Magnetization steps of spins 1 on a ring of 7 with a dangling site on each vertex

All 14 sites have spin s = 1. H = Σ J Sᵢ·Sⱼ over 14 bonds:
J = 2 on 1–2, 1–7, 2–3, 3–4, 4–5, 5–6, 6–7
J = 1 on 1–8, 2–9, 3–10, 4–11, 5–12, 6–13, 7–14
Bound the lowest energy E(S) of each total spin. With M the total Sᶻ, which M are provably the ground state's in H − hM?

Bounds on E(S) are rounded outwards (lower ones down, upper ones up), and the largest ε is rounded up. Gaps, steps and percentages come from the printed numbers.

The polarized state has E(14) = 7×2 + 7×1 = 21. A magnon Σ uᵢS⁻ᵢ lowers this by ε if εuᵢ = Σⱼ J sⱼ(uᵢ − uⱼ). Here Σⱼ J sⱼ is 5 on {1…7} and 1 on {8…14}, which leads to ε(ε − 2)(ε⁶ − 20ε⁵ + 138ε⁴ − 400ε³ + 504ε² − 280ε + 56)² = 0. The largest ε is just under 8.7332 (2-fold). With each spin split into 2s spins 1/2, magnons are bosons whose hard cores and SᶻSᶻ repulsion (J > 0) only raise the energy, so E(14 − k) ≥ 21 − 8.7332k, and ε is the saturation field.

For S = 8, split H − 2M into solvable pieces, whose minima add up to a lower bound. S(A) sums the spins on the sites A, and a ⊗ b → c gives the sizes of two spins and of their sum. M′ is a piece's own M:
  S₁·S₈ − 2M′ is least at 1 ⊗ 1 → 1: −1 − 2×1 = −3; likewise S₂·S₉, S₃·S₁₀, S₄·S₁₁, S₅·S₁₂, S₆·S₁₃ and S₇·S₁₄
  S₁·S(2,7) is least at 1 ⊗ 2 → 1: −3; likewise S₂·S(1,3), S₃·S(2,4), S₄·S(3,5), S₅·S(4,6), S₆·S(5,7) and S₇·S(1,6)
Bonds in several pieces get their full J: 2×1 = 2 on 1–2 (and bonds equivalent by symmetry). The pieces' fields total 2 on every site. The sum is −7×3 − 7×3 = −42, so at M = S, E(S) ≥ −42 + 2S.

A moment bound minimizes ⟨H⟩ requiring only ⟨O†O⟩ ≥ 0 for spin polynomials O of a given degree (at degree 3, scalars and vectors on connected sites), and that S² acts as S(S+1) in the moments used. From degree 2 it also uses two facts about a sector's lowest state: ⟨[H, Sᵢ·Sⱼ×Sₖ]⟩ = 0, and ⟨[O, [H, O]]⟩ ≥ 0 for O = Σ c Sᵢ·Sⱼ. At S = 8 the sizes are 10 (<0.1 s), 344 (0.4 s) and 625 (0.7 s) moments. Certified bounds on E(S), with the pieces retuned for each S:
S | multiplets | magnons ≥ | pieces ≥ | degree 1 ≥ | degree 2 ≥ | degree 3 ≥ | trial ≤
13 | 13 | 12.266 | 11.000 | −14.813 | 11.582 | 12.210 | 12.267
12 | 91 | 3.533 | 1.000 | −20.074 | 3.277 | 3.747 | 4.233
11 | 441 | −5.200 | −9.000 | −24.404 | −3.917 | −3.447 | −2.728
10 | 1638 | −13.933 | −17.000 | −27.890 | −9.997 | −9.523 | −8.677
9 | 4914 | −22.666 | −23.000 | −30.646 | −14.952 | −14.507 | −13.619
8 | 12,285 | −31.400 | −26.000 | −32.809 | −18.749 | −18.358 | −17.531
7 | 26,091 | −40.133 | −28.000 | −34.508 | −21.434 | −21.081 | −20.663
6 | 47,619 | −48.866 | −28.000 | −35.847 | −23.091 | −22.714 | −22.001
5 | 75,075 | −57.599 | −28.000 | −36.900 | −24.161 | −23.807 | −23.139
4 | 102,102 | −66.332 | −28.000 | −37.720 | −24.915 | −24.587 | −24.006
3 | 118,482 | −75.066 | −28.000 | −38.343 | −25.450 | −25.142 | −24.652
2 | 113,841 | −83.799 | −28.000 | −38.792 | −25.809 | −25.523 | −25.132
1 | 83,097 | −92.532 | −28.000 | −39.084 | −26.022 | −25.755 | −25.472
0 | 30,537 | −101.265 | −28.000 | −39.228 | −26.109 | −25.852 | −25.711

Relative to the spectrum's width, about 21 + 25.711 = 46.711, the worst gaps to the trial energies are 162% for magnons (at S = 0), 20% for pieces (at S = 9), 58% for degree 1 (at S = 13), 2.9% for degree 2 (at S = 9) and 1.9% for degree 3 (at S = 9).

M = S is lowest wherever its trial energy − hS is below the lower bound − hS′ of every other spin S′. That proves these steps below saturation:
  M = 7 between h = −20.663 + 22.714 = 2.051 and −18.358 + 20.663 = 2.305
  M = 12 between h = 4.233 + 3.447 = 7.68 and 12.266 − 4.233 = 8.033
  M = 13 between h = 12.267 − 3.747 = 8.52 and 21 − 12.267 = 8.733
The widest of these, at 6/7 of the full M, spans 4.0% of the saturation field. The table leaves M = 0, 1, 2, 3, 4, 5, 6, 8, 9, 10 and 11 undecided.